Counting the levels of He⁺ beside an antiproton under −0.1152 at R = 25

An electron in ℝ³ has H = −½Δ − 2/r_A + 1/r_B in atomic units, with A and B fixed 25 apart. How many states, not counting spin, lie below E = −0.1152?

Intervals for energies are rounded outwards (lower ends down, upper ends up). The percentage comes from the printed numbers.

The united atom, of charge 1, has n < 25/12 there, or 1 + 4 = 5 states. Separate atoms, each shifted by the other charge over R, have 1 + 4 + 9 = 14 on A under −97/625. The classical phase space holds 15.6. None of this is a proof.

With ξ = (r_A+r_B)/25, η = (r_B−r_A)/25 and axial angular momentum ±m, 2r_Ar_B(H + 0.1152) splits into
X = −∂(ξ²−1)∂ + m²/(ξ²−1) + 36(ξ²−1) − 25ξ and Y = −∂(1−η²)∂ + m²/(1−η²) + 36(1−η²) − 75η.
Its positive prefactor keeps the number of negative directions, so each pair of eigenvalues with αᵢ + βⱼ < 0 is one level under −0.1152, whose united-atom name has l = j+m and n = i+l+1. On Laguerre and Legendre series X and Y are diagonal plus squares. Dropping all squares gives αᵢ ≥ 12(2i+m+1) − m²/4 − 3925/144 and βⱼ ≥ l(l+1) − 75. Keeping the squares among the first N and L coefficients raises these floors, and setting the other coefficients to zero gives ceilings. That brackets the number of levels at each m:
N | L | m=0 | m=1 | m=2 | m≥3 | states | time
0 | 0 | 0–29 | 0–21 | 0–13 | 0–13 | 0–123 | 2 ms
2 | 3 | 2–21 | 2–13 | 1–7 | 0–5 | 8–71 | 20 ms
3 | 5 | 4–14 | 2–8 | 1–3 | 0–1 | 10–38 | 20 ms
4 | 7 | 5–9 | 3–4 | 1 | 0 | 13–19 | 20 ms
5 | 9 | 6 | 3 | 1 | 0 | 14 | 20 ms

Here are the eigenvalues, each certified to a unit in its last place, and the last β with which each α has a negative sum. All of them grow with m, so the first empty m ends the list.
m = 0: α = −14.1, 9.8, 37.3, 68.0, …; β = −58.6, −26.9, 2.0, 27.7, …. −14.1 pairs up to 2.0 (1sσ to 3dσ); 9.8 pairs up to −26.9 (2sσ, 3pσ); 37.3 pairs up to −58.6 (3sσ).
m = 1: α = −3.2, 22.7, 51.8, …; β = −42.0, −11.6, 15.8, …. −3.2 pairs up to −11.6 (2pπ, 3dπ); 22.7 pairs up to −42.0 (3pπ).
m = 2: α = 7.9, 35.5, …; β = −25.0, 4.0, …. 7.9 pairs up to −25.0 (3dδ).
m = 3: α = 18.9, …; β = −7.7, …. No sum is negative.
That makes exactly 6 + 2×(3 + 1) = 14 states.

Compared with the united atom, 3pπ, 3pσ, 3dσ, 3dδ, 3sσ and 3dπ have sunk below −0.1152. The last level in is 3dσ, in [−0.174, −0.173], and the first out is 4sσ, in [−0.096, −0.095]. Phase space was 11% too high.

At R = 12.5, X's last terms become 9(ξ²−1) − 12.5ξ, and Y's 9(1−η²) − 37.5η.
m = 0: α = −7.7, 4.3, 19.7, 37.6, …; β = −27.6, −8.6, 8.1, …. −7.7 pairs up to −8.6 (1sσ, 2pσ); 4.3 pairs up to −8.6 (2sσ, 3pσ); 19.7 pairs up to −27.6 (3sσ).
m = 1: α = −2.7, 11.2, 27.9, …; β = −17.4, 0.5, 16.1, …. −2.7 pairs up to 0.5 (2pπ, 3dπ); 11.2 pairs up to −17.4 (3pπ).
m = 2: α = 2.4, 18.0, …; β = −6.8, 10.2, …. 2.4 pairs up to −6.8 (3dδ).
m = 3: α = 7.6, …; β = 4.5, …. No sum is negative.
That makes exactly 5 + 2×(3 + 1) = 13 states. From R = 25, the list loses 3dσ.

At R = 50, X's last terms become 144(ξ²−1) − 50ξ, and Y's 144(1−η²) − 150η.
m = 0: α = −27.1, 20.8, 72.4, 127.6, …; β = −121.2, −65.1, −12.3, 36.9, …. −27.1 pairs up to −12.3 (1sσ to 3dσ); 20.8 pairs up to −65.1 (2sσ, 3pσ); 72.4 pairs up to −121.2 (3sσ).
m = 1: α = −4.2, 45.7, 99.1, …; β = −92.3, −37.8, 13.3, …. −4.2 pairs up to −37.8 (2pπ, 3dπ); 45.7 pairs up to −92.3 (3pπ).
m = 2: α = 18.8, 70.5, …; β = −63.2, −10.3, …. 18.8 pairs up to −63.2 (3dδ).
m = 3: α = 41.8, …; β = −33.9, …. No sum is negative.
That makes exactly 6 + 2×(3 + 1) = 14 states.